A biaxial molecular magnet of spin 4 in a field along its easy axis: bounds from sums of squares

A giant spin has the anisotropy D S_z² + E′(S_x² − S_y²), with D = −1 and E′ = 0.1, so that z is its easy axis and x its hard one. The Zeeman field is (0, 0, 4). On the 9 states of S = 4, with [S_x, S_y] = iS_z,
H = 0.1 S_x² − 0.1 S_y² − S_z² − 4 S_z.
Bound the lowest eigenvalue E.

After allowing for any numerical error, bounds are rounded outwards (lower ones down, upper ones up). Gaps and percentages come from the printed numbers, unless stated otherwise.

A coherent state along the unit vector n has ⟨S_x²⟩ = 14 n_x² + 2, so ⟨H⟩ = 1.4 n_x² − 1.4 n_y² − 14 n_z² − 16 n_z − 2. At n = (0, 0, 1), E ≤ −32.0000. At the unrounded minimum the curvatures of ⟨H⟩/S are 10.30 and 11.70, so harmonic fluctuations would lower its −32.00000 by (√11.70 − √10.30)²/4, to −32.01115 (uncertified). With m the projection on the unrounded best n, the states m = 3 and 2 lie 11.0 and 20.0 above m = 4, and |⟨4|H|2⟩| ≈ 0.529. Mixing m ≥ 2 gives E ≤ −32.01399 and m ≥ 0 gives E ≤ −32.01400.

Berezin–Lieb. H is an integral over coherent-state projectors, which resolve the identity, of a function found by S_x → 5 n_x and S_x² → 5·5.5 n_x² − 2.5. So E is at least that function's minimum on the sphere. The function is 2.75 n_x² − 2.75 n_y² − 27.5 n_z² − 20 n_z + 2.5. Adding 37.51 (n² − 1) and completing squares, E ≥ 2.5 − 37.51 − 10²/10.01 ≥ −45.0001.

Real squares. Adding 1.447 times the Casimir S_x² + S_y² + S_z² = 20 gives H + 28.94 = 1.547 S_x² + 1.347 S_y² + 0.447 S_z² − 4 S_z. Completing each square, E ≥ −28.94 − 2²/0.447 ≥ −37.8886. Equality would need the sharp values S_x = 0, S_y = 0 and S_z ≈ 4.47, against ΔS_x ΔS_y ≥ |⟨S_z⟩|/2 ≈ 2.235.

Complex squares are positive too, and bring in the commutators:
A = 1.43384 S_x + 1.33008 iS_y, A†A = 2.0558971456 S_x² + 1.7691128064 S_y² − 1.9071219072 S_z,
B = 0.33384 S_z − 1.33496, B†B = 0.1114491456 S_z² − 0.8913260928 S_z + 1.7821182016.
With 1.33384 times the Casimir,
H + 26.6768 = 1.43384 S_x² + 1.23384 S_y² + 0.33384 S_z² − 4 S_z = A†A/1.43384 + B†B/0.33384 + r S_y² − 1.33496²/0.33384,
where r = 1.23384 − 1.33008²/1.43384 ≈ 1.1×10⁻⁵ > 0. So E ≥ −26.6768 − 1.33496²/0.33384 ≥ −32.0151.

Diagonalization gives E ≤ −32.014009, which is about 0.0140 below the best coherent state's −32.00000. Gaps are shares of that 0.0140. The ground state's unrounded moments give ⟨A†A/1.43384⟩ ≈ 6.8×10⁻⁵, ⟨B†B/0.33384⟩ ≈ 0.00094 and ⟨r S_y²⟩ ≈ 2.4×10⁻⁵. The harmonic estimate is too high by 20%. The best sums of squares of polynomials of degree d in the spin give these bounds, beside the (uncertified) moments of their dual solutions. Each row has its own certificate, which isn't printed, so d = 1 can beat the rounded squares above.
d | operators | E ≥ | gap | ⟨S_x²⟩ | ⟨S_y²⟩ | ⟨S_z²⟩ | ⟨S_z⟩ | time
1 | 4 | −32.015016 | 7.2% | 1.85 | 2.16 | 15.99 | 4.00 | 20 ms
2 | 9 | −32.014010 | 0.0071% | 1.86 | 2.14 | 15.99 | 4.00 | 50 ms
exact | – | −32.014010 | – | 1.86 | 2.14 | 15.99 | 4.00 | –

For other spins, with the linear terms multiplied by S/4, the energy, that scale and each method's gap are below. The row S = 4 uses the figures above, and the others unrounded ones.
S | E ≤ | scale | Berezin–Lieb | real squares | d = 1 | d = 2
2 | −8.0074 | 0.00750 | 93234% | 38554% | 11% | 0.014%
4 | −32.0140 | 0.0140 | 92758% | 41961% | 7.2% | 0.0071%
8 | −128.0272 | 0.0273 | 91482% | 43428% | 3.9% | ≤0.01%
16 | −512.0539 | 0.0540 | 90694% | 44146% | 2.0% | ≤0.01%